Stability against breakup of charges (−2, +3, −1, −1) of masses (10, 1, 1, 1)

Four point charges move in continuous three-dimensional space, with H = Σ pᵢ²/2mᵢ + Σᵢ<ⱼ qᵢqⱼ/rᵢⱼ and ħ = 1. Particles 1 to 4 have charges −2, +3, −1, −1 and masses 10, 1, 1, 1. E is the bottom of the spectrum, at zero total momentum, with identical particles symmetric in space. Labels such as 12 name groups of particles. Is there a bound state, and by how much?

All bounds are rounded outwards (lower ones down, upper ones up). Percentages come from the printed numbers and, except the first trial function's, are rounded down.

By the HVZ theorem the continuum starts at the lowest breakup into two fragments. A trial energy proves binding only against lower bounds on those. A fragment with no attraction counts as 0, and a pair with attraction −g/r and ν = 1/mᵢ + 1/mⱼ has −g²/(2ν). Triples are bounded below by a verified local energy (Barta) or by their pairs. Upper bounds come from Gaussians or from their own breakups. Rounded outwards:
12: g = 6, ν = 1.1, energy [−16.3637, −16.3636]
23, 24: g = 3, ν = 2, energy −2.25
123, 124: [−16.8373, −16.7996], at least 2.6% below its pair 12
234: [−3.7408, −3.7350], at least 66% below its pair 23

The breakups, up to symmetry, are:
fragments | their charges | energy
123 + 4 | 0, −1 | [−16.8373, −16.7996]
12 + 34 | +1, −2 | [−16.3637, −16.3636]
234 + 1 | +1, −2 | [−3.7408, −3.7350]
13 + 24 | −3, +2 | −2.25
134 + 2 | −4, +3 | 0
The lowest is 123 + 4.

A first trial function is exp(−Σ aᵢⱼrᵢⱼ²), with a₁₂ = 8.4, a₂₃ = a₂₄ = 0.031 and the rest zero. Its kinetic energy is (3/2)Σaν ≈ (3/2)(8.4 × 1.1 + 2 × 0.031 × 2) ≈ 14.05. Each ⟨1/r⟩ is √(8/(πΩ)), where Ω is the pair's resistance in a network of conductances aᵢⱼ: Ω₁₂ = 0.1190, Ω₁₃ = Ω₁₄ = 32.38, Ω₂₃ = Ω₂₄ = 32.26, Ω₃₄ = 64.52. The potential energy is −6 × 4.626 + 4 × 0.2804 − 6 × 0.2810 + 0.1987 ≈ −28.12. The total, about −14.07, is 16% short of −16.8373.

Sums of such Gaussians, symmetrized and with every aᵢⱼ locally optimized as a random search adds terms, under a growing cap on their widths, give in ball arithmetic the upper bounds U. Margins are relative, and rounded down.
Gaussians | U | margin below −16.8373 | below −16.7996 (no proof) | seconds
1 | −14.27 | −15.3% | −15.1% | 0.03
3 | −16.64 | −1.18% | −0.951% | 0.1
8 | −16.78 | −0.341% | −0.117% | 0.4
20 | −16.8131 | −0.144% | 0.0803% | 1.2
60 | −16.8220 | −0.0909% | 0.133% | 3.1
200 | −16.8228 | −0.0862% | 0.138% | 13

The best U is 0.023 below the fragments' own upper bound, but two upper bounds prove nothing. Binding stays unproved until 123 + 4 can be shown to lie above −16.8228. A separate splitting of H into triples gives E ≥ −16.917, so the binding energy is at most 0.118.

In the last trial state (⟨1/r⟩ is rounded so as to raise the energy, and ⟨r⟩ is uncertified):
pairs | qᵢqⱼ | ⟨1/r⟩ | ⟨r⟩ | ⟨r⟩ of the pair alone
12 | −6 | 5.4546 | 0.275 | 0.275
13, 14 | +2 | 0.57468 | 3.12 | –
23, 24 | −3 | 0.58103 | 3.13 | 1.00
34 | +1 | 0.26975 | 5.04 | –